Rydberg blockade on a 22-site patch of the honeycomb lattice, at detuning Δ = 1.5

22 atoms sit on a triangular grid of spacing 1 (dots are empty):
 .   .   .   1   2   .   .
   .   3   4   .   5   .
 .   6   .   7   8   .   .
   .   9  10   .  11   .
12  13   .  14  15   .   .
   .  16  17   .  18  19
 .   .   .  20  21   .  22
A radius of 1.3 blockades 26 pairs. No such pair may be doubly excited. In units of half the Rabi frequency, H = −Σ σˣᵢ − Δk on the allowed configurations, where k counts excited atoms and Δ = 1.5. Bound the lowest energy E₀.

Bounds, including those on Hψ/ψ, ⟨k⟩ and the cliques' levels, are rounded outwards (lower ones down, upper ones up). Widths come from the printed bounds.

Keeping the blockade only inside the cliques {1}, {2,5}, {3}, {4,7}, {6,9}, {8,11}, {10,14}, {12,13}, {15,18}, {16,17}, {19,22}, {20,21} enlarges the space, which can only lower the energy. Each clique is then a superatom whose drive grows as √size, with lowest level −(1.5 + √(2.25 + 4×2))/2 > −2.351 and −(1.5 + √(2.25 + 4×1))/2 = −2, so E₀ ≥ −10×2.351 − 2×2 = −27.51.

Off-diagonal elements are ≤ 0, so E₀ ≥ min Hψ/ψ for any ψ > 0 (Barta). The N(k) configurations with k excitations leave at most F(k) atoms free to be excited. Take ψ = 1.25ᵏ. Then Hψ/ψ (last column) is lowest for an excited set that leaves the most free:
k | N | such a set | its free atoms | F | −k/1.25 − 1.5k − 1.25F ≥
0 | 1 | {} | {1…22} | 22 | −27.5
1 | 22 | {12} | {1…11,14…22} | 20 | −27.3
2 | 205 | {12,16} | {1…11,14,15,18…22} | 18 | −27.1
3 | 1060 | {12,16,20} | {1…11,14,15,18,19,22} | 16 | −26.9
4 | 3348 | {12,16,20,22} | {1…11,14,15,18} | 14 | −26.7
5 | 6704 | {12,16,18,20,22} | {1…11,14} | 12 | −26.5
6 | 8560 | {1,3,5,7,9,12} | {11,14…22} | 10 | −26.3
7 | 6853 | {1,3,5,7,9,11,12} | {14,16…22} | 8 | −26.1
8 | 3321 | {1,3,5,7,9,11,12,14} | {16,18…22} | 6 | −25.9
9 | 936 | {1,3,5,7,9,11,12,14,16} | {18…22} | 5 | −26.95
10 | 154 | {1,3,5,7,9,11,12,14,16,20} | {18,19,22} | 3 | −26.75
11 | 17 | {1,3,5,7,9,11,12,14,16,18,20} | {22} | 1 | −26.55
12 | 1 | {1,3,5,7,9,11,12,14,16,18,20,22} | {} | 0 | −27.6
So this ψ gives E₀ ≥ −27.60. From above, ψ = 2.9ᵏ weights the rows by N×8.41ᵏ, mostly k = 7 (2.1%), k = 8 (8.7%), k = 9 (20.6%), k = 10 (28.6%), k = 11 (26.5%) and k = 12 (13.1%). The unrounded weights give ⟨k⟩ ≥ 10.068, so E₀ ≤ −(1.5 + 2/2.9)⟨k⟩ ≤ −22.04.

Now let ψ be any function of k. Barta gives E₀ ≥ −26.5 if every ratio r(k) = ψ(k+1)/ψ(k) has F(k)r(k) ≤ 26.5 − 1.5k − k/r(k−1). Rounding each down:
  r(0) = 26.5/22 → 1.204
  r(1) = (26.5 − 1.5 − 1/1.204)/20 → 1.208
  r(2) = (26.5 − 3 − 2/1.208)/18 → 1.213
  r(3) = (26.5 − 4.5 − 3/1.213)/16 → 1.22
  r(4) = (26.5 − 6 − 4/1.22)/14 → 1.23
  r(5) = (26.5 − 7.5 − 5/1.23)/12 → 1.244
  r(6) = (26.5 − 9 − 6/1.244)/10 → 1.267
  r(7) = (26.5 − 10.5 − 7/1.267)/8 → 1.309
  r(8) = (26.5 − 12 − 8/1.309)/6 → 1.398
  r(9) = (26.5 − 13.5 − 9/1.398)/5 → 1.312
  r(10) = (26.5 − 15 − 10/1.312)/3 → 1.292
  r(11) = (26.5 − 16.5 − 11/1.292)/1 → 1.486
and finally 26.5 − 18 − 12/1.486 ≈ 0.42 ≥ 0. This is a tridiagonal eigenproblem with squared off-diagonals (k+1)F(k) = 22, 40, 54, 64, 70, 72, 70, 64, 54, 50, 33, 12. Rayleigh's upper bound replaces F(k) by its mean (k+1)N(k+1)/N(k), giving 22, 2²×205/22 ≈ 37.3, 3²×1060/205 ≈ 46.5, 4²×3348/1060 ≈ 50.5, 5²×6704/3348 ≈ 50.1, 6²×8560/6704 ≈ 46.0, 7²×6853/8560 ≈ 39.2, 8²×3321/6853 ≈ 31.0, 9²×936/3321 ≈ 22.8, 10²×154/936 ≈ 16.5, 11²×17/154 ≈ 13.4, 12²×1/17 ≈ 8.47.

Barta's and Rayleigh's bounds, each optimized separately, with parameters counted after symmetry and widths relative to the 6.0878 that driving provably gains below −18:
  ψ(k), from the two tridiagonal eigenvalues (12 parameters): [−26.4905, −22.1530], 71%
  a factor per excited atom (22 parameters, 0.2 s): [−26.2740, −24.0823], 36%
  × a function of k (33 parameters, 0.6 s): [−25.4611, −24.0829], 23%
  × a factor per free atom (53 parameters, 4 s): [−24.1734, −24.0876], 1.4%
  × pair factors at distance 2 in the blockade graph (83 parameters, 15 s): [−24.1309, −24.0876], 0.71%
  eigenvector (all 31,182 configurations): [−24.0879, −24.0878]

Eigenvectors also give E₀ ≥ −21.7882 at Δ = 1.25 and −26.5024 at 1.75. By concavity in Δ, the ground state's ⟨k⟩ lies between 4(24.0878 − 21.7882) = 9.1984 and 4(26.5024 − 24.0878) = 9.6584.